A wire network of eight cells at flux 1/6 per square

1 · · · ·
2 · 3 · ·
4 5 6 7 8

Equal digits mark the unit squares of one cell, and thin wires follow the cells' outlines. With f = 1/6 flux quanta per square, bound the lowest eigenvalue λ of (−i d/ds − a)², where a is the vector potential along a wire and junctions are Kirchhoff. In a superconductor, λ sets the Little–Parks shift of Tc.

Bounds are rounded outwards (lower ones down, upper ones up). Percentages come from the printed bounds.

From the picture's lower left corner, the junctions are at A(0, 2), B(1, 2), C(0, 1), D(1, 1), E(2, 1), F(3, 1), G(4, 1), H(1, 0), I(2, 0), J(3, 0), K(4, 0). A ring of length P whose flux is δ from an integer costs at least (2πδ/P)². Share out each wire's kinetic energy among rings:

cells enclosed | wires | P | flux | level | share | share×level ≥
1 | AB AB′ | 4 | 1/6 | π²/144 | 1/2 | 0.0342
3 | EF EF′ | 4 | 1/6 | π²/144 | 1/2 | 0.0342
4 | CD CH DH | 4 | 1/6 | π²/144 | 1/2 | 0.0342
8 | GK GK′ | 4 | 1/6 | π²/144 | 1/2 | 0.0342
1, 2 | AB′ AC BD CD | 6 | 1/3 | π²/81 | 1/2 | 0.0609
3, 6 | EF′ EI FJ IJ | 6 | 1/3 | π²/81 | 1/2 | 0.0609
7, 8 | FG FJ GK′ JK | 6 | 1/3 | π²/81 | 1/2 | 0.0609
2, 4, 5 | AB AC BD CH DE EI HI | 8 | 1/2 | π²/64 | 1/2 | 0.0771
5, 6, 7 | DE DH EF FG GK HI IJ JK | 8 | 1/2 | π²/64 | 1/2 | 0.0771

No wire's shares may exceed 1 in all, and each wire collects share×level from every ring through it. The phase θ is for later.

wire | cells beside it | ℓ | θ = 2πf∫x dy | share used | cost per probability
AB | 1, 2 | 1 | 0 | 1 | 0.0342 + 0.0771 = 0.1113
AB′ | 1 | 3 | −π/3 | 1 | 0.0342 + 0.0609 = 0.0951
AC | 2 | 1 | 0 | 1 | 0.0609 + 0.0771 = 0.1380
BD | 2 | 1 | −π/3 | 1 | 0.0609 + 0.0771 = 0.1380
CD | 2, 4 | 1 | 0 | 1 | 0.0342 + 0.0609 = 0.0951
CH | 4 | 2 | 0 | 1 | 0.0342 + 0.0771 = 0.1113
DE | 5 | 1 | 0 | 1 | 0.0771 + 0.0771 = 0.1542
DH | 4, 5 | 1 | −π/3 | 1 | 0.0342 + 0.0771 = 0.1113
EF | 3, 6 | 1 | 0 | 1 | 0.0342 + 0.0771 = 0.1113
EF′ | 3 | 3 | −π/3 | 1 | 0.0342 + 0.0609 = 0.0951
EI | 5, 6 | 1 | −2π/3 | 1 | 0.0609 + 0.0771 = 0.1380
FG | 7 | 1 | 0 | 1 | 0.0609 + 0.0771 = 0.1380
FJ | 6, 7 | 1 | −π | 1 | 0.0609 + 0.0609 = 0.1218
GK | 7, 8 | 1 | −4π/3 | 1 | 0.0342 + 0.0771 = 0.1113
GK′ | 8 | 3 | −5π/3 | 1 | 0.0342 + 0.0609 = 0.0951
HI | 5 | 1 | 0 | 1 | 0.0771 + 0.0771 = 0.1542
IJ | 6 | 1 | 0 | 1 | 0.0609 + 0.0771 = 0.1380
JK | 7 | 1 | 0 | 1 | 0.0609 + 0.0771 = 0.1380

The cheapest wire bounds the whole, so λ ≥ 0.0951, set by AB′, CD, EF′ and GK′. From above, London's trial state has constant modulus. If its phase winds (0, 0, 0, 0, 0, 0, 0, 0) times around the cells, its loop currents 2πj obey Kirchhoff's equations, with lengths as resistances and winding − flux as the source:

4j₁ − j₂ = −1/6
−j₁ + 4j₂ − j₄ = −1/6
4j₃ − j₆ = −1/6
−j₂ + 4j₄ − j₅ = −1/6
−j₄ + 4j₅ − j₆ = −1/6
−j₃ − j₅ + 4j₆ − j₇ = −1/6
−j₆ + 4j₇ − j₈ = −1/6
−j₇ + 4j₈ = −1/6

Thus j ≈ (−0.0611, −0.0777, −0.0669, −0.0830, −0.0876, −0.1009, −0.0825, −0.0623), and Σj×(right side) ≈ 0.1037. Times 4π², over the total length 25, this gives λ ≤ 0.1638. The windings (0, 0, 0, 0, 0, 1, 0, 0) give the next-lowest value, 0.3361.

Solving on each wire gives an exact count. The levels below k² number Σ⌊kℓ/π⌋ plus the negative pivots of the Hermitian matrix with diagonal Σ cot kℓ and off-diagonals −Σexp(iθ)/sin kℓ.

Here every kℓ is below π, so only the pivots count.

k | pivots, A to K | count
0.3992 | 5.13, 3.08, 3.57, 4.51, 6.03, 5.76, 3.98, 2.56, 2.43, 2.79, 0.0049 | 0
0.3993 | 5.13, 3.08, 3.56, 4.50, 6.03, 5.75, 3.98, 2.56, 2.42, 2.79, −0.00018 | 1

The count gives 0.159360 ≤ λ ≤ 0.159441. The rings reach 60% of that upper bound, and London's exceeds it by 2.7%.

The three methods at this and other fields:

flux f | rings' bound, best shares | λ | London's bound | windings
1/12 | 0.0258 | 0.0407 to 0.0408 | 0.0410 | (0, 0, 0, 0, 0, 0, 0, 0)
1/6 | 0.100 | 0.159360 to 0.159441 | 0.164 | (0, 0, 0, 0, 0, 0, 0, 0)
1/4 | 0.181 | 0.299 to 0.300 | 0.369 | (0, 0, 0, 0, 0, 0, 0, 0)
1/3 | 0.143 | 0.401 to 0.402 | 0.491 | (0, 1, 0, 0, 0, 1, 0, 0)
5/12 | 0.220 | 0.467 to 0.468 | 0.575 | (0, 1, 0, 0, 0, 1, 0, 1)
1/2 | 0.308 | 0.469 to 0.470 | 0.562 | (0, 1, 1, 0, 1, 0, 1, 0)